An electron and a repulsive charge in a three-quarter disc with a harmonic potential: local-energy bounds

In effective atomic units, H = −½∇² + 1/r + 0.005r² acts in the 2D continuum region r < 4, 0 < φ < 3π/2, with ψ = 0 at r = 4 and ψ = 0 on the flat part of the boundary. The wave function is regular at r = 0. Bound E, the second level with the angular factor sin(2φ/3), from both sides. Levels are counted within that sector.

Bounds, including intermediate ones, are rounded outwards (lower ones down, upper ones up). Gaps and shortfalls come from the printed numbers.

Since 1/r + 0.005r² ≥ 0.33, and the second level without it is at least 1.332, E ≥ 1.662.

The angular factor is an eigenfunction of the angular Laplacian with eigenvalue −4/9. Put r = 4x and write the radial function as r^(2/3) f(x). On 0 < x < 1,
  Hf = [−75x f″ − 175f′ + (600 + 192x³)f]/(2400x).
The boundary condition is f(1) = 0. Any such f with one simple node and a bounded local energy e = Hf/f is the second eigenfunction of H − e, with eigenvalue 0, so E lies between the extremes of e. The node is put at x = 4/7. For e to stay finite, f needs f′(0) = (24/7)f(0) (the cusp), f″(1) = −(7/3)f′(1) and f″(4/7) = −(49/12)f′(4/7).

The simplest choice is f = 28336 + 97152x − 474847x² + 324467x³ + 200067x⁴ − 175175x⁵ = (1 − x)(4 − 7x)(7084 + 43769x − 10744x² − 25025x³). Then e = (73928675 + 52987975x − 13654872x² + 8403648x³ − 2062848x⁴ − 4804800x⁵)/(17001600 + 105045600x − 25785600x² − 60060000x³), which is least near x = 0.54 and greatest at x = 0, so 1.75 ≤ E ≤ 4.35.

Degree 6 allows:
  f = (1 − x)(4 − 7x)(56 + 346x + 92x² − 501x³ + 133x⁴) = 224 + 768x − 3046x² − 594x³ + 6687x⁴ − 4970x⁵ + 931x⁶,
  f′ = 768 − 6092x − 1782x² + 26748x³ − 24850x⁴ + 5586x⁵,
  f″ = −6092 − 3564x + 80244x² − 99400x³ + 27930x⁴,
  2400x·Hf = 1983800x − 1248450x² − 11012592x³ + 15963406x⁴ − 6639132x⁵ + 444552x⁶ + 1283904x⁷ − 954240x⁸ + 178752x⁹,
  e = (247975 + 525875x − 364374x² + 73116x³ + 8832x⁴ − 48096x⁵ + 12768x⁶)/(67200 + 415200x + 110400x² − 601200x³ + 159600x⁴).
Expand both polynomials in x^j(1 − x)^(6 − j):
j | numerator | denominator | ratio
0 | 247975 | 67200 | 3.69
1 | 2013725 | 818400 | 2.46
2 | 5984626 | 3194400 | 1.87
3 | 8833870 | 5336400 | 1.66
4 | 7020311 | 4178400 | 1.68
5 | 2848645 | 1436400 | 1.98
6 | 456096 | 151200 | 3.02
The denominators are positive, so f has no other zero and e is a weighted mean of the ratios. Rows 3 and 0, rounded outwards, prove 1.65 ≤ E ≤ 3.70.

Degree 8 does better:
  f = (1 − x)(4 − 7x)(28 + 173x + 260x² − 168x³ − 822x⁴ + 759x⁵ − 158x⁶) = 112 + 384x − 667x² − 2321x³ + 380x⁴ + 10902x⁵ − 14735x⁶ + 7051x⁷ − 1106x⁸,
  f′ = 384 − 1334x − 6963x² + 1520x³ + 54510x⁴ − 88410x⁵ + 49357x⁶ − 8848x⁷,
  f″ = −1334 − 13926x + 4560x² + 218040x³ − 442050x⁴ + 296142x⁵ − 61936x⁶,
  2400x·Hf = 563900x + 1862775x² − 1979096x³ − 25590522x⁴ + 55038636x⁵ − 40134757x⁶ + 10497160x⁷ + 1429584x⁸ − 2829120x⁹ + 1353792x¹⁰ − 212352x¹¹,
  e = (140975 + 853375x + 1605301x² − 3476459x³ + 1390120x⁴ − 127056x⁵ − 157824x⁶ + 145728x⁷ − 30336x⁸)/(67200 + 415200x + 624000x² − 403200x³ − 1972800x⁴ + 1821600x⁵ − 379200x⁶).
Expand both polynomials in x^j(1 − x)^(8 − j):
j | numerator | denominator | ratio
0 | 140975 | 67200 | 2.098
1 | 1981175 | 952800 | 2.079
2 | 11526226 | 5412000 | 2.130
3 | 31970822 | 15823200 | 2.021
4 | 47823715 | 24607200 | 1.943
5 | 40537579 | 20673600 | 1.961
6 | 18984828 | 9177600 | 2.069
7 | 4360328 | 1987200 | 2.194
8 | 343824 | 172800 | 1.990
Rows 4 and 7, rounded outwards, prove 1.943 ≤ E ≤ 2.195. Subdivision sharpens that to 1.989 ≤ E ≤ 2.098, with e least at x = 1.

The next level in the sector is Δ ≈ 1.70 higher. Polynomials that share a numerical solution's node, near x = 0.5693, are fitted to flatten e about its energy. Checked exactly, they give:
degree | lower | upper | gap/Δ | seconds
7 | 1.95 | 2.17 | 0.13 | 0.01
9 | 2.037 | 2.051 | 0.0082 | 0.01
11 | 2.04427 | 2.04473 | 2.7e-4 | 0.03
13 | 2.044505 | 2.044518 | 7.6e-6 | 0.04
16 | 2.044511525 | 2.044511561 | 2.1e-8 | 0.07

At E ≈ 2.0445 the eigenfunction's series begins 1 + 3.43x − 5.70x² − 20.8x³ + 9.81x⁴ + 45.7x⁵, and f/112 begins 1 + 3.43x − 5.96x² − 20.7x³ + 3.39x⁴ + 97.3x⁵. The printed f of degree 8 has ⟨r⟩ ≈ 2.058, against 2.070 for the eigenfunction (both uncertified). Its bounds are 0.064 Δ apart, while its mean energy is only 1.4e-5 Δ above E (from unrounded values). With the node held at 4/7, the fit of degree 16 gives only 2.028 ≤ E ≤ 2.067, a gap of 0.023 Δ. The comparison bound falls short of the best upper bound by 0.23 Δ (potential's minimum).

Local-energy bounds on the same level with ∂ψ/∂r = −σψ at r = 4:
σ | lower | upper
0 | 1.3727 | 1.3728
0.2 | 1.4225 | 1.4226
2 | 1.7306 | 1.7307
∞ (ψ = 0) | 2.0445 | 2.0446